The electric field gradient at N24 in porphine from energy bounds alone

Porphine, C₂₀H₁₄N₄, has the SMILES c1cc2cc3ccc(cc4ccc(cc5ccc(cc1n2)[nH]5)n4)[nH]3, whose order numbers its heavy atoms. It is held planar, with these (y, z) in Å and their images under y → −y and z → −z: C1 (−0.68, −4.26), C3 (1.09, −2.86), C4 (2.42, −2.44), C5 (2.90, −1.13), C6 (4.26, −0.69), N21 (0, −2.03), N22 (−2.12, 0). Hydrogens lie on the outer bisectors, with C–H = 1.09 Å and N–H = 1.01 Å. Ĥ is the Coulomb Hamiltonian of 26 π electrons (136 more are frozen) in 15 orbitals: π₁² π₂² π₃² π₄² π₅² π₆² π₇² π₈² π₉² π₁₀² π₁₁² π₁₂² π₁₃² of Hartree–Fock (RHF) in 6-31G, and the lowest 2 of the 11 virtual π combinations closest to the STO-3G space. Its rounded integrals define a finite-basis problem, not the continuum one. Energies are in mEh, with totals counted from E(RHF) = −982.850 Eh. The Fock levels are π₁ −594 (16% each on N22 and N24), π₂ −587 (19% each on N22 and N24), π₃ −548 (12% each on N21 and N23), π₄ −530 (11% each on N21 and N23), π₅ −440, π₆ −381, π₇ −373, π₈ −373, π₉ −369, π₁₀ −337, π₁₁ −331 (19% each on N21 and N23), π₁₂ −236, π₁₃ −232, π₁₄ 67 and π₁₅ 68. Percentages are uncertified weights of orbitals on atoms and, below, of vectors in excitations i → a of the RHF determinant (only the largest are listed).

ψ is the lowest of 1094 ¹Ag states (in D₂h), and A is the electric field gradient at N24, Σq(3x² − r²)/r⁵ over all other charges q, about that nucleus, averaged over its D₂h images (in a.u.). Operators are projected on these states. Enclose ⟨A⟩ in ψ from the concavity of the lowest energy of Ĥ + λA, using a sharp floor under the second level and these trial states, found anew at each λ in fixed orbitals: Ritz vectors in the Hartree–Fock determinant's Krylov spaces. Bounds are rounded outwards. Widths are taken from the printed bounds; other table entries, intermediate steps and diagnostics use unrounded values.

As exceptions, the worked example's bounds on ⟨A⟩, its δ, each λ* and ratios quoted in the text come from the printed numbers. The Ritz bound U is rounded up, and Temple's L down.

Shell by shell, RHF gives 2.3927 (nuclei and frozen electrons) − 2×0.2874 (π₁) − 2×0.3476 (π₂) + 2×0.0033 (π₃) − 2×0.0842 (π₄) + 2×0.0052 (π₅) + 2×0.0056 (π₆) − 2×0.3320 (π₇) − 2×0.4014 (π₈) − 2×0.0090 (π₉) − 2×0.0201 (π₁₀) + 2×0.0033 (π₁₁) − 2×0.0794 (π₁₂) + 2×0.0052 (π₁₃) ≈ −0.684. A's spectrum lies between A₋ = −1.05 and A₊ = 2.51. With ψ as a trial state, the lowest ¹Ag level of Ĥ + λ(A + 0.68) obeys E₀(λ) ≤ E₀(0) + λ(⟨A⟩ + 0.68). So ⟨A⟩ is enclosed by a Ritz bound U ≥ E₀(0) and Temple's L = E − σ²/(β − E) ≤ E₀(±λ), where E and σ are a trial state's mean energy and spread. β is the second level (at λ = 0, 60% π₁₁ → π₁₄) rounded down, and is proved by an untimed Cholesky factorization after lifting the lowest state. λ is in mEh per a.u.

Krylov 4 (4 functions) has U = −35.279. At λ = 50, L = −37.2948 − 16.068²/(209 + 37.2948) ≈ −38.344, so ⟨A⟩ ≥ −0.68 + (−38.344 + 35.279)/50 ≈ −0.75. At λ = −20, L = −35.3602 − 14.481²/(212 + 35.3602) ≈ −36.208, so ⟨A⟩ ≤ −0.68 + (−35.279 + 36.208)/20 ≈ −0.63.
λ | E | σ | β | L | ⟨A⟩
−100 | −41.770 | 22.7 | 205 | −43.862 | ≤ −0.59
−50 | −36.550 | 16.2 | 211 | −37.605 | ≤ −0.63
−20 | −35.360 | 14.5 | 212 | −36.208 | ≤ −0.63
−10 | −35.252 | 14.3 | 212 | −36.081 | ≤ −0.59
−5 | −35.249 | 14.3 | 212 | −36.076 | ≤ −0.52
0 | −35.280 | 14.3 | 212 | −36.109 | –
10 | −35.439 | 14.5 | 211 | −36.288 | ≥ −0.79
20 | −35.724 | 14.7 | 211 | −36.605 | ≥ −0.75
50 | −37.295 | 16.1 | 209 | −38.344 | ≥ −0.75
100 | −42.032 | 18.9 | 202 | −43.494 | ≥ −0.77
200 | −57.598 | 24.4 | 180 | −60.098 | ≥ −0.81

Summed over excited states, the uncertified curvature −E₀″(0) is χ = 2×0.159²/267 (27% π₉ → π₁₅) + 2×0.296²/297 (41% π₈ → π₁₅) + 2×0.205²/478 (40% π₂ → π₁₅) + 2×0.183²/479 (25% π₇ π₁₃ → π₁₄ π₁₅) + … ≈ 0.00139. If the uncertainty δ = U − L(0) = 0.830 and χ stayed constant, ±λ would give a width of 2δ/λ + χλ, which is least, 0.096, at λ* = √(1.660/0.00139) ≈ 35. Of the actual 0.12, rounding aside, about 43% comes from curvature, 43% from the errors of L and the rest from the error of U. Upper bounds E cannot replace L: doing so at λ = ±0.1 would claim [−0.689471, −0.689340], and miss the true −0.689550.

For each trial space, trying round λ in a range set by λ*, the excitation gap and A's spread, and with the width in units of 0.00524, the distance from RHF's −0.68431 to the uncertified true −0.68955:
trial | dimension | ms each | δ | λ* | best λ tried | lower | upper | width
RHF | 1 | <0.1 | 110 | 400 | ±200 | A₋ | 0.4 | 280
Krylov 2 | 2 | 2 | 19 | 170 | 200, −100 | −0.97 | −0.39 | 110
Krylov 4 | 4 | 3 | 0.83 | 35 | 50, −20 | −0.75 | −0.63 | 23
Krylov 6 | 6 | 4 | 0.051 | 8.6 | ±10 | −0.702 | −0.677 | 4.8
Krylov 8 | 8 | 6 | 0.0065 | 3.1 | ±2 | −0.6942 | −0.6849 | 1.8
Krylov 12 | 12 | 8 | 5.0×10⁻⁵ | 0.27 | ±0.2 | −0.68994 | −0.68916 | 0.15

From Krylov 4 to Krylov 12, δ shrinks 17000-fold and the width 150-fold. The RHF value, −0.684314, is first excluded by Krylov 8, and Krylov 12 proves that correlation in this space lowers ⟨A⟩ by 0.00484 to 0.00563 a.u. ⟨A⟩ is negative, as Krylov 2 is the first to prove. Of the uncertified shift, −0.00524, changes of occupation (chiefly π₆ −0.006, π₁₂ −0.050, π₁₃ −0.044, π₁₄ +0.061 and π₁₅ +0.057) supply −0.00372. The other −0.00152 is off-diagonal, A_pq times the density matrix, with its largest terms from π₂–π₁₅ (2×0.247×(−0.00602) ≈ −0.0030), π₈–π₁₅ (2×0.263×0.00502 ≈ 0.0026) and π₉–π₁₅ (2×0.0475×(−0.00576) ≈ −0.00055).